Carrying a lower bound's operators from one geometry to the next: 4 electrons in 4 orbitals of the acetaldehyde enolate with its C1–C2 bond stretched to 3.45 Å

The acetaldehyde enolate (C₂H₃O⁻, SMILES C=C[O-], with its heavy atoms numbered from the left), with its C1–C2 bond stretched from 1.35 to 3.45 Å. Bond lengths in Å: C1–H5 1.08. We keep 4 electrons in 4 localized RHF/cc-pVDZ orbitals, and freeze the other 20. Filled in the mean field: 1 = σ(C1–H5), 2 = sp(C2). Empty: 3 = p(C1), 4 = σ*(C1–H5).

Let a_p and b_p remove an up and a down electron from orbital p, and E_pq = a_p†a_q + b_p†b_q. Then H = Σ h_pq E_pq + ½ Σ (pq|rs) (E_pq E_rs − δ_qr E_ps) is defined by these rounded integrals, with h_pq = h_qp and (pq|rs) = (qp|rs) = (rs|pq). Any others are set to zero. That can drop small repulsion integrals. With that and the rounding, this H is only a model of the active space. Energies are in millihartree.
h11 = −1577, h22 = −1145, h33 = −1034, h44 = −697, h12 = 1, h13 = −2, h14 = −61, h23 = −37, h24 = −19, h34 = −125
(11|11) = 682, (11|22) = 185, (11|33) = 451, (11|44) = 631, (22|22) = 555, (22|33) = 275, (22|44) = 183, (33|33) = 541, (33|44) = 439, (44|44) = 634
(12|12) = 4, (13|13) = 43, (14|14) = 150, (23|23) = 64, (24|24) = 5, (34|34) = 30
(11|12) = −14, (11|13) = −26, (11|14) = 18, (11|23) = 77, (11|24) = 27, (11|34) = −9, (22|12) = 7, (22|13) = 15, (22|14) = 22, (22|23) = −105, (22|24) = −23, (22|34) = 14, (33|12) = 8, (33|13) = 14, (33|14) = 107, (33|23) = 75, (33|24) = 7, (33|34) = −7, (44|12) = −13, (44|13) = −18, (44|14) = −9, (44|23) = 74, (44|24) = 28, (44|34) = −10
(12|13) = 12, (12|14) = 12, (12|34) = 7, (13|14) = 11, (13|23) = 3, (13|24) = 4, (13|34) = 29, (14|23) = 22, (14|24) = −6, (14|34) = −2, (23|24) = 11, (23|34) = −4, (24|34) = 5

E₀ is the lowest energy of this finite-basis H for 4 electrons with total spin 0. ⟨H⟩ is linear in the moments γ_pq = ⟨E_pq⟩ and Γ(pq|rs) = ⟨E_pq E_rs⟩ − δ_qr γ_ps, the spin-free one- and two-electron reduced density matrices (RDMs). As H is real, we can take the state to be real, with γ_pq = γ_qp and Γ(pq|rs) = Γ(rs|pq) = Γ(qp|sr). Minimizing ⟨H⟩ over all values of the moments that meet a chosen set of necessary conditions is a semidefinite program, and gives a lower bound (the variational 2-RDM method, or bootstrap).

Our operators are the excitations E_pq, the triplet excitations M_pq = √6 b_p†a_q, the singlet pairs S_pq = b_q a_p + b_p a_q, the triplet pairs T_pq = √6 a_q a_p, the hole pairs S† and T†, and c_p = √2 a_p and c†. The square roots only clear fractions. Averaging a state over all directions of its spin leaves γ and Γ unchanged, so we always do so, for trial states too. Then γ and Γ determine the averages of our operators' products. Normal ordering gives
⟨E_pq†E_rs⟩ = δ_pr γ_qs + Γ(qp|rs)
⟨M_pq†M_rs⟩ = 3δ_pr γ_qs − Γ(qp|rs) − 2Γ(qs|rp)

The N-representability conditions that we impose are:
- Sum rules, two for the number of electrons and one for the total spin: Σ γ_pp = 4, Σ_r Γ(pq|rr) = 3γ_pq and Σ_r Γ(pr|rq) = 0.
- Box bounds: 0 ≤ γ_pp ≤ 2, 0 ≤ Γ(pp|qq) ≤ 4, and any other γ is within ±1 and Γ within ±2.
- ⟨A†A⟩ ≥ 0 for each single operator A above.
- The square O†O has ⟨O†O⟩ ≥ 0 for every real combination O of the operators in a chosen basis, so that their moment matrix ⟨A†B⟩ is positive semidefinite. It has a block for each type of operator, and the constant 1 counts as type E. Complete blocks give the P (S, T), Q (S†, T†) and G (E, M) conditions.

This H is small enough to diagonalize, so we do that first. To make a trial state, we take the main kets of the exact lowest state, and optimize and round their amplitudes. This trial state, which we don't normalize, gives an upper bound. In its kets, pq creates the singlet pair a_p†b_q† + a_q†b_p†, and pp creates a_p†b_p†.
ψ = 500|11 22⟩ − 44|22 44⟩ − 35|11 33⟩ + 19|11 23⟩ − 18|22 33⟩ − 10|14 23⟩ − 9|22 34⟩ − 7|11 34⟩ + 5|12 33⟩ + 4|11 24⟩ − 4|13 24⟩ + 3|14 33⟩ + 3|33 44⟩ − |23 44⟩
Its energy is U ≈ −3496.386, and its correlation energy, counted from its first ket, is 21. The orbitals hold 1.98, 1.99, 0.02 and 0.02 electrons, each rounded separately. By the gap we mean U minus the lower bound, and by a gain or loss a rise or fall of the lower bound. We also solve with complete blocks beforehand, and use that bound and E₀ to judge our progress and decide when to stop.

We start with these operators in the basis:
Complete blocks: S, S†, T
The bound is then −3513.28.

At each step we look for single operators or small groups that would rule out the current minimizer, and shortlist them, mainly by cheap estimates that use ψ. We try each candidate by solving again, and keep the one that raises the bound most per operator. Those that we show or work through are picked afterwards: the winner, and a sample that favours large gains and violations. Choices are made before rounding, and ties or very near ties are broken arbitrarily. Gains, losses and computed bounds follow from the rounded gaps, so a very small gain or loss shows as zero. Moments, matrix entries, weights and other diagnostics are each rounded from unrounded values, so they can disagree in the last digits, or show as zero when small. Numbers are computed in floating point unless they are called proved. Proved bounds are rounded outwards, and the windows between them come from the printed numbers, as do percentages. By the minimizer we mean the optimal moments, taken near their analytic centre if they aren't unique.

In tables, O combines the new operators, and perhaps some already in the basis, so that its square has a negative average at the minimizer.

Steps 1 to 3, showing only what we keep:
step | gap | add | O | ⟨O†O⟩ | in ψ | gain
1 | 16.89 | E14, E32, E41 | E14 + 0.2 E32 + 0.1 E41 | −0.11 | 0.058 | 12.12
2 | 4.77 | E33 | E14 + 0.3 E33 + 0.1 E41 + 0.04 E32 | −0.0052 | 0.0032 | 0.83
3 | 3.94 | E23 | E14 + 0.9 E23 + 0.1 E32 + 0.1 E41 | −0.053 | 0.0077 | 0.92

The dual solution is a certificate: it writes ⟨H⟩ as the bound plus nonnegative terms, such as weighted squares. A term's slack is its value in ψ, so the slacks add up to the gap and show where the bound, or ψ, falls short. In a tight certificate, an operator's square can therefore have a large weight only if the operator nearly annihilates ψ. A certificate's split into squares isn't unique, so squares that we quote in different places can come from different splits. If a square averages to −v at the minimizer, forcing it up to zero should raise the bound by about kv²/2, where k is its stiffness. A new operator often gains more than that, since it allows other squares too. One extra solve gives the stiffness of every square: 1/k = gᵀ(∇²Φ)⁻¹g, where g is the gradient of that average with respect to the independent moments, and Φ = −μ Σ log det is the interior-point solver's barrier, summed over the blocks and scalar inequalities, at the central path's point with μ = gap/200.

Step 4. The gap is 3.02. We try 22 candidates, and show 9.
Slack in each block or other part of the certificate, leaving out any that rounds to zero: single operators 0.27, E 0.50, S 0.91, S† 0.73, T 0.61.
Terms with most slack, taking at most one from each block: the square of S13 + 0.66 S34 + 0.22 S24 − 0.21 S14 + … with weight 53 has 0.5; the square of E14 + 0.17 E33 + 0.1 E41 + 0.09 E23 + … with weight 352 has 0.5.
add | lowest eigenvector of the enlarged matrix | eigenvalue −v | eigenvector's square in ψ | k | kv²/2 | gain
E31 | E14 + 0.2 E23 + 0.2 E33 + 0.022 E31 + … | −0.00088 | 0.00087 | 380000 | 0.15 | 0.21
E11 | 0.9 E23 − 0.5 E14 + 0.05 E32 − 0.05 E11 + … | −0.0035 | 0.0019 | 21000 | 0.13 | 0.21
E12, E13 | 0.7 E13 − 0.6 E14 + 0.3 E12 − 0.06 E23 + … | −0.0067 | 0.0029 | 9700 | 0.22 | 0.27
E12, E13, E21 | 0.7 E13 − 0.5 E14 + 0.4 E12 − 0.3 E21 + … | −0.0083 | 0.0029 | 8200 | 0.28 | 0.38
E13 | 0.7 E14 − 0.7 E13 + 0.1 E33 + 0.09 E23 + … | −0.0033 | 0.00053 | 38000 | 0.21 | 0.20
E24 | 0.8 E24 − 0.5 E14 − 0.2 E33 − 0.1 E23 + … | −0.0028 | 0.0014 | 15000 | 0.06 | 0.09
E42 | E14 + 0.2 E33 + 0.09 E41 − 0.01 E42 + … | −0.00018 | 0.0015 | 830000 | 0.01 | 0.03
M11, M32, M33 | 0.8 M33 − 0.7 M11 − 0.04 M32 | −0.015 | 0.0049 | 6100 | 0.69 | 0.60
M11, M33 | 0.8 M11 − 0.6 M33 | −0.010 | 0.0068 | 8600 | 0.43 | 0.39
We keep E31, which moves an electron from σ(C1–H5) to p(C1).

Steps 5 and 6, showing only what we keep:
step | gap | add | O | ⟨O†O⟩ | in ψ | gain
5 | 2.807 | E13 | E13 + 0.05 E31 | −0.0030 | 0.0014 | 0.286
6 | 2.521 | M11, M32, M33, M43 | M33 − 0.6 M11 + 0.3 M43 − 0.05 M32 | −0.025 | 0.0055 | 0.944

With 11 operators added, the gap is 1.577. We stop here, and accept this gap against the 0.658 that complete blocks would leave. We try removing each operator in turn, but drop none.

The sum-of-squares certificate for the conditions that we chose, rounded to rational numbers and verified in exact arithmetic, proves E₀ ≥ −3497.964. These are some of its main squares:
weight | operator | slack
418 | E14 + 0.15 E33 − 0.12 E13 + 0.09 E41 + … | 0.15
137 | S22† − 0.65 S23† − 0.12 S24† + 0.04 S33† + … | 0.04
125 | S11† − 0.11 S12† + 0.09 S44† − 0.09 S13† + … | 0.06
115 | S33 + 0.18 S34 + 0.13 S14 + 0.11 S13 + … | 0.12
To see why E14 and E41 go together, note that E14|22 44⟩ = E41|11 22⟩. These kets have amplitudes −44 and 500 in ψ, so they cancel in E14 + 0.088 E41. Its square averages to 0.0028 in ψ, against 0.018 for E14 alone.
Note that S22†|11 33⟩ = S33†|11 22⟩. These kets have amplitudes −35 and 500 in ψ, so they cancel in S22† + 0.07 S33†. Its square averages to 0.0018 in ψ, against 0.021 for S22† alone.
Note that S11†|22 44⟩ = S44†|11 22⟩. These kets have amplitudes −44 and 500 in ψ, so they cancel in S11† + 0.088 S44†. Its square averages to 0.0077 in ψ, against 0.038 for S11† alone.

With the trial state, we have proved −3497.964 ≤ E₀ ≤ −3496.385, a window of 1.579, or 7.5% of ψ's correlation energy. Our earlier diagonalization gave E₀ ≈ −3496.477, so the lower bound is off by 1.487 and the upper by 0.092.

The next geometry: one C–C σ bond and one C–H σ bond of the acetaldehyde enolate with its C1–C2 bond stretched to 1.90 Å. The orbitals are now 1 = σ(C1–H5), 2 = σ(C1–C2), 3 = σ*(C1–C2), 4 = σ*(C1–H5). We number each geometry's orbitals to match the last as well as we can, by their names, integrals and mean-field density, and carry each operator over by those numbers. H now has these integrals:
h11 = −1783, h22 = −1605, h33 = −1111, h44 = −903, h12 = −100, h13 = −41, h14 = −140, h23 = −137, h24 = −33, h34 = −64
(11|11) = 684, (11|22) = 337, (11|33) = 391, (11|44) = 632, (22|22) = 590, (22|33) = 547, (22|44) = 348, (33|33) = 566, (33|44) = 406, (44|44) = 635
(12|12) = 12, (13|13) = 24, (14|14) = 148, (23|23) = 148, (24|24) = 15, (34|34) = 25
(11|12) = −2, (11|13) = −13, (11|14) = 8, (11|23) = 95, (11|24) = 33, (22|12) = 21, (22|13) = 32, (22|14) = 68, (22|23) = −39, (22|24) = −15, (22|34) = 9, (33|12) = 19, (33|13) = 24, (33|14) = 93, (33|23) = 10, (33|24) = −11, (33|34) = −2, (44|12) = −2, (44|13) = −10, (44|14) = 5, (44|23) = 102, (44|24) = 27, (44|34) = −8
(12|13) = 15, (12|14) = 18, (12|23) = 11, (12|24) = 6, (12|34) = 10, (13|14) = 9, (13|24) = 8, (13|34) = 18, (14|23) = 36, (14|24) = −11, (14|34) = −10, (23|24) = 9, (23|34) = −13, (24|34) = 14

As before, we first diagonalize H, solve with complete blocks, and make a trial state:
ψ = 200|11 22⟩ − 25|11 33⟩ − 17|22 44⟩ − 4|14 23⟩ − 2|11 34⟩ − 2|12 44⟩ − 2|22 33⟩ − 2|22 34⟩ + 2|33 44⟩ − |13 24⟩
Its energy is U ≈ −4211.755, and its correlation energy, counted from its first ket, is 34. The orbitals hold 1.98, 1.97, 0.03 and 0.02 electrons.

With the same 37 operators, the bound is −4215.32 and the gap is 3.56. This is what removing some of them would lose, for the last H and for this one:
operator | loss before | loss now
E14 | 11.95 | 5.80
E33 | 1.65 | 0.67
M32 | 0.509 | 0.10
S14 | 6.08 | 3.11
S22† | 19.88 | 13.65
T23 | 12.96 | 11.99

Step 1. The gap is 3.56. We try 27 candidates, and show 10.
Terms with most slack: the square of T23 − 0.58 T24 − 0.3 T13 − 0.1 T34 + … with weight 50 has 0.6; the square of S23† − 0.52 S22† + 0.32 S11† − 0.15 S13† + … with weight 118 has 0.6; the square of S44 − 0.84 S34 − 0.47 S14 + 0.37 S24 + … with weight 28 has 0.5.
add | eigenvector | −v | in ψ | k | kv²/2 | gain
1 | 0.8 E23 + 0.6 E14 + 0.1 E32 − 0.05 + … | −0.0022 | 0.0026 | 36000 | 0.09 | 0.21
E11 | 0.8 E23 + 0.6 E14 + 0.1 E32 − 0.03 E11 + … | −0.0026 | 0.0030 | 32000 | 0.11 | 0.26
E22 | 0.8 E23 + 0.6 E14 + 0.1 E32 − 0.024 E22 + … | −0.0022 | 0.0027 | 36000 | 0.09 | 0.21
E24, E42 | 0.6 E24 − 0.6 E14 + 0.4 E23 + 0.4 E13 + … | −0.0056 | 0.0064 | 12000 | 0.19 | 0.34
E42 | 0.6 E23 − 0.6 E14 + 0.4 E13 + 0.04 E42 + … | −0.0026 | 0.0024 | 42000 | 0.14 | 0.24
M14 | 0.8 M33 − 0.6 M11 − 0.1 M14 + 0.08 M43 + … | −0.00053 | 0.0047 | 27000 | <0.01 | 0.01
M14, M23, M41 | 0.7 M23 + 0.7 M14 − 0.1 M32 − 0.09 M41 + … | −0.055 | 0.011 | 250 | 0.38 | 0.44
M23, M41 | 0.9 M23 − 0.4 M11 + 0.1 M33 − 0.1 M32 + … | −0.013 | 0.012 | 5500 | 0.46 | 0.42
M34 | 0.8 M33 + 0.5 M34 + 0.3 M43 − 0.2 M11 + … | −0.0040 | 0.023 | 2900 | 0.02 | 0.05
M41 | 0.8 M33 − 0.6 M11 + 0.09 M43 − 0.008 M41 + … | −0.00036 | 0.0054 | 88000 | 0.01 | 0.02
We keep E11, which counts the electrons in σ(C1–H5). The new certificate has E11 in the square of E23 + 0.3 E14 + 0.14 E32 − 0.013 E11 + …, with weight 216.

Step 2. The gap is 3.30. We try 24 candidates, and show 9.
Slack by part: single operators 0.04, E 0.36, M 0.20, S 1.06, S† 0.99, T 0.65.
(a) The minimizer has Γ(14|14) = −0.176 (−0.168 in ψ; coefficient 148 in ⟨H⟩, counting every term with this moment) and Γ(14|24) = 0.040 (0.020 in ψ; coefficient −22 in ⟨H⟩). For A = E14, B = E23, C = E41 and D = E42,
⟨A†A⟩ = γ44 + Γ(14|41) = 0.01804
⟨A†B⟩ = Γ(14|32) = 0.0145, ⟨B†B⟩ = γ33 + Γ(23|32) = 0.0354
⟨A†C⟩ = Γ(14|14) = −0.1758, ⟨B†C⟩ = Γ(14|23) = −0.067, ⟨C†C⟩ = γ11 + Γ(14|41) = 1.98
⟨A†D⟩ = Γ(14|24) = 0.040, ⟨B†D⟩ = Γ(23|24) = −0.030, ⟨C†D⟩ = γ12 + Γ(14|42) = 0.00, ⟨D†D⟩ = γ22 + Γ(24|42) = 1.96
So O = A − 0.3B + 0.08C − 0.02D has ⟨O†O⟩ = −0.00089, against 0.00043 in ψ.
Adding E42 would give the enlarged matrix the lowest eigenvalue −0.0027, whose eigenvector's square has stiffness 31000, which suggests a gain of 0.11. It gains 0.26.
(b) The minimizer has Γ(33|44) = 0.025 (0.002 in ψ) and Γ(34|34) = 0.008 (0.002 in ψ; coefficient 25 in ⟨H⟩). For A = M34, B = M33 and C = M43,
⟨A†A⟩ = 3γ44 − 2Γ(33|44) − Γ(34|43) = 0.011
⟨A†B⟩ = 3γ34 − 3Γ(33|34) = −0.0061, ⟨B†B⟩ = 3γ33 − 3Γ(33|33) = 0.006
⟨A†C⟩ = −3Γ(34|34) = −0.024, ⟨B†C⟩ = −3Γ(33|34) = −0.011, ⟨C†C⟩ = 3γ33 − 2Γ(33|44) − Γ(34|43) = 0.064
So O = A + 0.9B + 0.5C has ⟨O†O⟩ = −0.013, against 0.066 in ψ.
Adding M34 would give eigenvalue −0.0067 and stiffness 2100, so we expect 0.05. It gains 0.07.
Gains from other candidates: E24 and E42 → 0.37; E43 → 0.06; M14, M23 and M41 → 0.37; M22 → 0.15; M23 and M41 → 0.33; M31 → 0.03; M44 → 0.15.
We keep E42, which moves an electron from σ(C1–C2) to σ*(C1–H5).

Step 3. The gap is 3.04. We try 25 candidates, and show 6.
add | eigenvector | −v | in ψ | k | kv²/2 | gain
1 | 0.9 E23 − 0.2 E11 + 0.1 E32 + 0.3 + … | −0.0010 | 0.0018 | 29000 | 0.01 | 0.04
E12 | 0.6 E14 − 0.6 E13 − 0.5 E12 − 0.1 E23 + … | −0.0012 | 0.0076 | 7300 | 0.01 | 0.02
E24 | 0.7 E24 + 0.5 E13 − 0.5 E14 + 0.3 E23 + … | −0.0029 | 0.0091 | 13000 | 0.05 | 0.11
M14, M23, M41 | 0.7 M23 + 0.7 M14 − 0.1 M32 − 0.09 M41 + … | −0.052 | 0.012 | 230 | 0.31 | 0.36
M23, M41 | 0.9 M23 − 0.4 M11 − 0.1 M32 + 0.1 M33 + … | −0.011 | 0.011 | 5200 | 0.31 | 0.33
M23, M41, M44 | 0.9 M23 + 0.4 M44 − 0.3 M11 + 0.2 M33 + … | −0.013 | 0.010 | 2900 | 0.25 | 0.40
We keep M23 and M41.

With 4 operators added, the gap is 2.714. We stop here, and accept this gap against the 1.185 that complete blocks would leave. We try removing each operator in turn, and drop E13 and M43, which add little. The gap is then 2.767.

The sum-of-squares certificate for the conditions that we chose, rounded to rational numbers and verified in exact arithmetic, proves E₀ ≥ −4214.522. These are some of its main squares:
weight | operator | slack
390 | E14 + 0.09 E41 + 0.08 E23 + 0.05 E32 + … | 0.09
210 | E23 + 0.13 E32 + 0.04 E41 + … | 0.16
132 | S11† − 0.2 S14† − 0.12 S13† + 0.09 S44† + … | 0.23
54 | M23 − 0.13 M32 − 0.11 M11 + 0.09 M33 + … | 0.36
Note that E14|22 44⟩ = E41|11 22⟩. These kets have amplitudes −17 and 200 in ψ, so they cancel in E14 + 0.085 E41. Its square averages to 0.0028 in ψ, against 0.017 for E14 alone.

With the trial state, we have proved −4214.522 ≤ E₀ ≤ −4211.754, a window of 2.768, or 8.1% of ψ's correlation energy. Our earlier diagonalization gave E₀ ≈ −4212.247, so the lower bound is off by 2.275 and the upper by 0.493.

The next geometry: one C–C σ bond and one C–H σ bond of the acetaldehyde enolate with its C1–C2 bond stretched to 1.60 Å. H now has these integrals:
h11 = −1848, h22 = −1871, h33 = −1041, h44 = −984, h12 = −131, h13 = −46, h14 = −165, h23 = −147, h24 = −34, h34 = −51
(11|11) = 686, (11|22) = 370, (11|33) = 395, (11|44) = 634, (22|22) = 674, (22|33) = 617, (22|44) = 391, (33|33) = 616, (33|44) = 417, (44|44) = 638
(12|12) = 12, (13|13) = 20, (14|14) = 150, (23|23) = 150, (24|24) = 18, (34|34) = 23
(11|12) = 11, (11|13) = −9, (11|14) = 4, (11|23) = 88, (11|24) = 31, (11|34) = 5, (22|12) = 14, (22|13) = 34, (22|14) = 85, (22|23) = −17, (22|24) = −14, (33|12) = 12, (33|13) = 26, (33|14) = 97, (33|23) = −4, (33|24) = −12, (33|34) = −5, (44|12) = 8, (44|13) = −8, (44|14) = 7, (44|23) = 98, (44|24) = 22, (44|34) = −3
(12|13) = 12, (12|14) = 14, (12|23) = 12, (12|24) = 10, (12|34) = 11, (13|14) = 8, (13|23) = −4, (13|24) = 9, (13|34) = 16, (14|23) = 36, (14|24) = −8, (14|34) = −12, (23|24) = 5, (23|34) = −11, (24|34) = 17

As before, we first diagonalize H, solve with complete blocks, and make a trial state:
ψ = 200|11 22⟩ − 18|11 33⟩ − 17|22 44⟩ − 3|14 23⟩ − 2|12 44⟩ − 2|22 33⟩ + 2|33 44⟩ − |12 33⟩ − |13 24⟩
Its energy is U ≈ −4650.047, and its correlation energy, counted from its first ket, is 28. The orbitals hold 1.98, 1.98, 0.02 and 0.02 electrons.

With the same 39 operators, the bound is −4652.511 and the gap is 2.464. This is what removing some of them would lose, for the last H and for this one:
operator | loss before | loss now
E14 | 5.62 | 3.25
E33 | 0.70 | 0.077
E42 | 0.32 | 0.181
M23 | 0.35 | 0.63
M33 | 0.26 | 0.155
S14 | 3.41 | 2.15
S22 | 1.14 | 0.85
S34 | 8.30 | 2.07
S14† | 1.89 | 1.35
T24 | 1.12 | 0.85

We add nothing here, and accept this gap against the 1.032 that complete blocks would leave. We try removing each operator in turn, but drop none.

The sum-of-squares certificate for the conditions that we chose, rounded to rational numbers and verified in exact arithmetic, proves E₀ ≥ −4652.511. These are some of its main squares:
weight | operator | slack
379 | E14 + 0.09 E41 + 0.08 E23 + 0.04 E32 + … | 0.10
373 | E23 + 0.09 E32 + 0.03 E41 + … | 0.10
139 | S11† − 0.26 S14† − 0.09 S13† + 0.09 S44† + … | 0.19
92 | M23 − 0.09 M32 − 0.05 M11 − 0.03 M41 + … | 0.43
Note that E14|22 44⟩ = E41|11 22⟩. These kets have amplitudes −17 and 200 in ψ, so they cancel in E14 + 0.085 E41. Its square averages to 0.0014 in ψ, against 0.016 for E14 alone.

With the trial state, we have proved −4652.511 ≤ E₀ ≤ −4650.046, a window of 2.465, or 8.8% of ψ's correlation energy. Our earlier diagonalization gave E₀ ≈ −4650.481, so the lower bound is off by 2.030 and the upper by 0.435.

Here is a summary, with the gap that each H has if we give it the final basis, or complete blocks:
C1–C2 in Å | gap at first | added | dropped | kept | gap then | with the final basis | with complete blocks
3.45 | 16.89 | 11 | 0 | 37 | 1.577 | 1.854 | 0.658
1.9 | 3.56 | 4 | 2 | 39 | 2.767 | 2.767 | 1.185
1.6 | 2.464 | 0 | 0 | 39 | 2.464 | 2.464 | 1.032